Ground state of 12 particles with the Riesz repulsion 1/r² on a sphere under gravity

12 identical classical particles lie on the sphere ρ² + z² = 1, each with the energy U = 2(1 + z) (ρ is the distance from the z axis). Each of the 66 pairs adds v = 1/r², with r the straight-line distance. Enclose the lowest energy E₀ over all configurations.

Bounds are rounded outwards (lower ones down, upper ones up). Gaps come from the printed bounds.

The tangent in r² at r = 1.48 gives v ≥ 0.91307 − 0.20843r² (rounded outwards). All points lie in a ball of squared radius 1, so Σ_pairs r² ≤ 144, while U ≥ 0, and E₀ ≥ 30.2.

The best of 600 numerical descents (point group C3v), with its particles grouped by place on the meridian, and with distances and energies from the unrounded positions:
particles | ρ | z | azimuths φ (°) | nearest r | ΣU | Σv within
3 | 0.734 | 0.679 | 0 120 240 | 1.055 | 10.0755 | 1.8566
3 | 1 | −0.004 | 60 180 300 | 0.964 | 5.9761 | 1.0000
3 | 0.934 | −0.357 | 0 120 240 | 0.948 | 3.8581 | 1.1460
3 | 0.532 | −0.847 | 60 180 300 | 0.922 | 0.9197 | 3.5326
Pairs between rows add 5.5825 (1 with 2), 4.5857 (1 with 3), 2.9372 (1 with 4), 6.4203 (2 with 3), 5.6047 (2 with 4), 7.9334 (3 with 4). The total, verified and rounded up, gives E₀ ≤ 61.429.

Let K(x, x′) = Σ_m K_m(s, s′) cos m(φ − φ′), s being the place on the meridian. If each K_m is a positive semidefinite form in a few functions of s, then Σ_ij K, with i = j included, is a sum of squares. Subtracting it and sharing the one-body terms among the pairs gives E₀ ≥ 66 min [v − 2K(x, x′) + W(x) + W(x′)] with W = [U − K(x, x)]/11. With functions adapted to the trial configuration above, a semidefinite program picks K at sampled positions, and the minimum is then bounded rigorously on small cells that cover all positions. Its dual, the relaxed optimum, is a pair distribution that no configuration need have. The table gives its (uncertified) particle count and mean z in zones cut midway between the rows above. Gaps are relative to 12a|v′(a)| = 26.3, with a = 0.956 the median nearest distance.
functions for m = 0, 1, … | relaxed optimum | lower bound | gap | seconds
4 2 | 0.02 at 0.74, 0.05 at −0.04, 11.91 at −0.32, 0.02 at −0.9 | 50.0 | 43% | 5.5
5 3 2 | 1.2 at 0.79, 4.05 at 0.05, 4.63 at −0.37, 2.12 at −0.91 | 57.89 | 13% | 6.6
7 4 4 3 1 | 2.35 at 0.68, 2.97 at 0.12, 4.36 at −0.43, 2.32 at −0.87 | 61.100 | 1.3% | 7.2
9 7 6 5 4 2 1 1 | 2.96 at 0.68, 3 at 0.01, 3.05 at −0.36, 2.99 at −0.84 | 61.415 | 0.053% | 9.1

Most of the best kernel's gap of 0.014 is lost in passing from sampled positions to whole cells.

The number n of particles with z > cos(3π/8) ≈ 0.383 is 3 in the trial and 2.96 in the best kernel's relaxed optimum. Once n is fixed, pairs with two, one or no particles there can have separate minima. For n = 3 a new kernel gives 3 × 0.930701 + 27 × 0.930602 + 36 × 0.930517 ≥ 61.416. One more kernel is made for n = 0 to 2 together and one for n = 4 to 12 together (18 s in all), and each n takes the best bound from any kernel, the earlier ones included:
n | E, at least
0 | 61.419
1 | 61.418
2 | 61.417
3 | 61.416
4 | 61.419
5 | 61.441
6 to 12 | 61.463
Bounds above 61.429 rule out all but n = 0 to 4 for a ground state. In all, 61.416 ≤ E₀ ≤ 61.429, a gap of 0.049% against the tangent's 119%.